A one-dimensional cluster A₂BC with contact forces

The real line holds two bosons A of mass 2, one particle B of mass 5 and one particle C of mass 1. H = Σpᵢ²/2mᵢ + Σgᵢⱼδ(xᵢ − xⱼ) over six pairs (ħ = 1), where g(AA) = −4, g(AB) = −2, g(AC) = −3 and g(BC) = −3. Is A₂BC stable, and where is the bottom E of its spectrum?

Decimal bounds, including those on the margin of stability, are rounded outwards (lower ones down, upper ones up). Percentages come from the printed bounds.

A pair of reduced mass μ has the cusp exp(−κ|x|), with κ = −μg: κ(AA) = 4 × 1 = 4, κ(AB) = 2 × 10/7 = 20/7, κ(AC) = 3 × 2/3 = 2 and κ(BC) = 3 × 5/6 = 5/2. So A₂ is bound at −½ × 4 × 4 = −8, AB is bound at −½ × 20/7 × 2 = −20/7, AC is bound at −½ × 2 × 3 = −3 and BC is bound at −½ × 5/2 × 3 = −15/4.

Hall–Post: the internal kinetic energy is the sum of the pairs' relative ones with weights (mᵢ + mⱼ)/10, and each weight divides that pair's energy. That gives E ≥ −8/(2/5) − 2 × (20/7)/(7/10) − 2 × 3/(3/10) − (15/4)/(3/5) = −10665/196 ≥ −54.4133.

Barta: E is at least the least Hψ/ψ of any positive ψ. The product ψ of the six cusps cancels every δ, and decays in each gap at the rate a = Σκ of the pairs spanning it. With vᵢ = −∂ᵢ ln ψ/mᵢ, the six orderings up to reflection have
ordering | a | v | Hψ/ψ = −Σ½mv² | probability
AABC | 62/7, 68/7, 13/2 | −31/7, −3/7, 9/14, 13/2 | −961/49 − 9/49 − 405/392 − 169/8 = −8223/196 | 0.2052
AACB | 62/7, 68/7, 115/14 | −31/7, −3/7, 3/2, 23/14 | −961/49 − 9/49 − 9/8 − 2645/392 = −5423/196 | 0.1624
ABAC | 62/7, 159/14, 13/2 | −31/7, −1/2, 17/7, 13/2 | −961/49 − 5/8 − 289/49 − 169/8 = −9263/196 | 0.1755
ABCA | 62/7, 159/14, 62/7 | −31/7, −1/2, 5/2, 31/7 | −961/49 − 5/8 − 25/8 − 961/49 = −8423/196 | 0.1288
ACAB | 62/7, 159/14, 115/14 | −31/7, −5/2, 11/7, 23/14 | −961/49 − 25/8 − 121/49 − 2645/392 = −6263/196 | 0.1389
BAAC | 115/14, 159/14, 13/2 | −23/14, −11/7, 17/7, 13/2 | −2645/392 − 121/49 − 289/49 − 169/8 = −7103/196 | 0.1892
The least value, in ABAC, proves E ≥ −9263/196 ≥ −47.2603. The probabilities go as 1/Πa, and averaging with their unrounded values gives E ≤ −38.2270.

The v need not be a gradient. Squaring ∂ᵢ + mᵢvᵢ proves E ≥ −max Σ½mv² whenever the separation speeds of two neighbours, before and after their exchange, add up to at least −2g: 8 for AA, 4 for AB, 6 for AC and 6 for BC. The optimum rounds to this, with v reversed and negated in mirror images.
ordering | v | Σ½mv²
AABC | −4.48, −0.48, 0.83, 5.79 | 38.7851
AACB | −5.02, −1.02, 1.15, 2.19 | 38.8923
ABAC | −3.88, −0.52, 2.17, 6.07 | 38.86175
ABCA | −3.92, −0.67, 2.33, 4.43 | 38.828
ACAB | −4.9, −2.59, 1.24, 1.99 | 38.8019
BAAC | −1.89, −1.25, 2.75, 6.44 | 38.79205
In AABC, for instance, AA has 2 × 4 = 8, AB has 1.31 + 2.69 = 4 with ABAC and BC has 4.96 + 1.04 = 6 with AACB. Hence E ≥ −38.8923.

For an upper bound, let the rate in a gap depend freely on the two groups that it separates: a = 8.9 for A–ABC, 9.3 for B–A₂C, 6.2 for C–A₂B, 10.3 for A₂–BC and 11.4 for AB–AC.
ordering | probability, rounded to sum to 1 | v | Σ½mv² | contacts Σga
AABC | 0.2143 | −4.45, −0.7, 0.82, 6.2 | 41.19 | −35.6 − 20.6 − 18.6 = −74.8
AACB | 0.1428 | −4.45, −0.7, 1, 1.86 | 29.44 | −35.6 − 30.9 − 27.9 = −94.4
ABAC | 0.1936 | −4.45, −0.5, 2.6, 6.2 | 46.41 | −17.8 − 22.8 − 18.6 = −59.2
ABCA | 0.1349 | −4.45, −0.5, 2.5, 4.45 | 43.36 | −17.8 − 34.2 − 26.7 = −78.7
ACAB | 0.1291 | −4.45, −2.5, 1.05, 1.86 | 32.68 | −26.7 − 34.2 − 18.6 = −79.5
BAAC | 0.1853 | −1.86, −1.05, 2.6, 6.2 | 35.73 | −18.6 − 45.6 − 18.6 = −82.8
The unrounded entries give E ≤ −38.4900, and sums of 3, 8 and 24 such functions, with identical particles told apart and then symmetrized, give −38.5466, −38.6140 and −38.6355 (1.4 s).

Against E ≤ −38.6355, relative gaps are 41% for Hall–Post, 22% for Barta and 0.49% for the unrounded v, whose bound is −38.8239 (20 ms). Uncertified, the optimum's multipliers (and the trial state) give probability 0.225 (0.218) to AABC, 0.215 (0.202) to ABAC and 0.177 (0.181) to BAAC, the trial state's three likeliest orderings, while ⟨δ⟩ is 5.33 (5.30) for AA, 5.06 (5.09) for AB, 3.89 (3.84) for AC and 4.26 (4.20) for BC.

The same bound on the fragments gives thresholds of at least −18.0001 for C + A₂B, −18 for B + A₂C, at least −13.1001 for A + ABC, −47/4 for A₂ + BC and −41/7 for AB + AC. So A₂BC is stable, by at least 20.6354, or about 53% of |E|.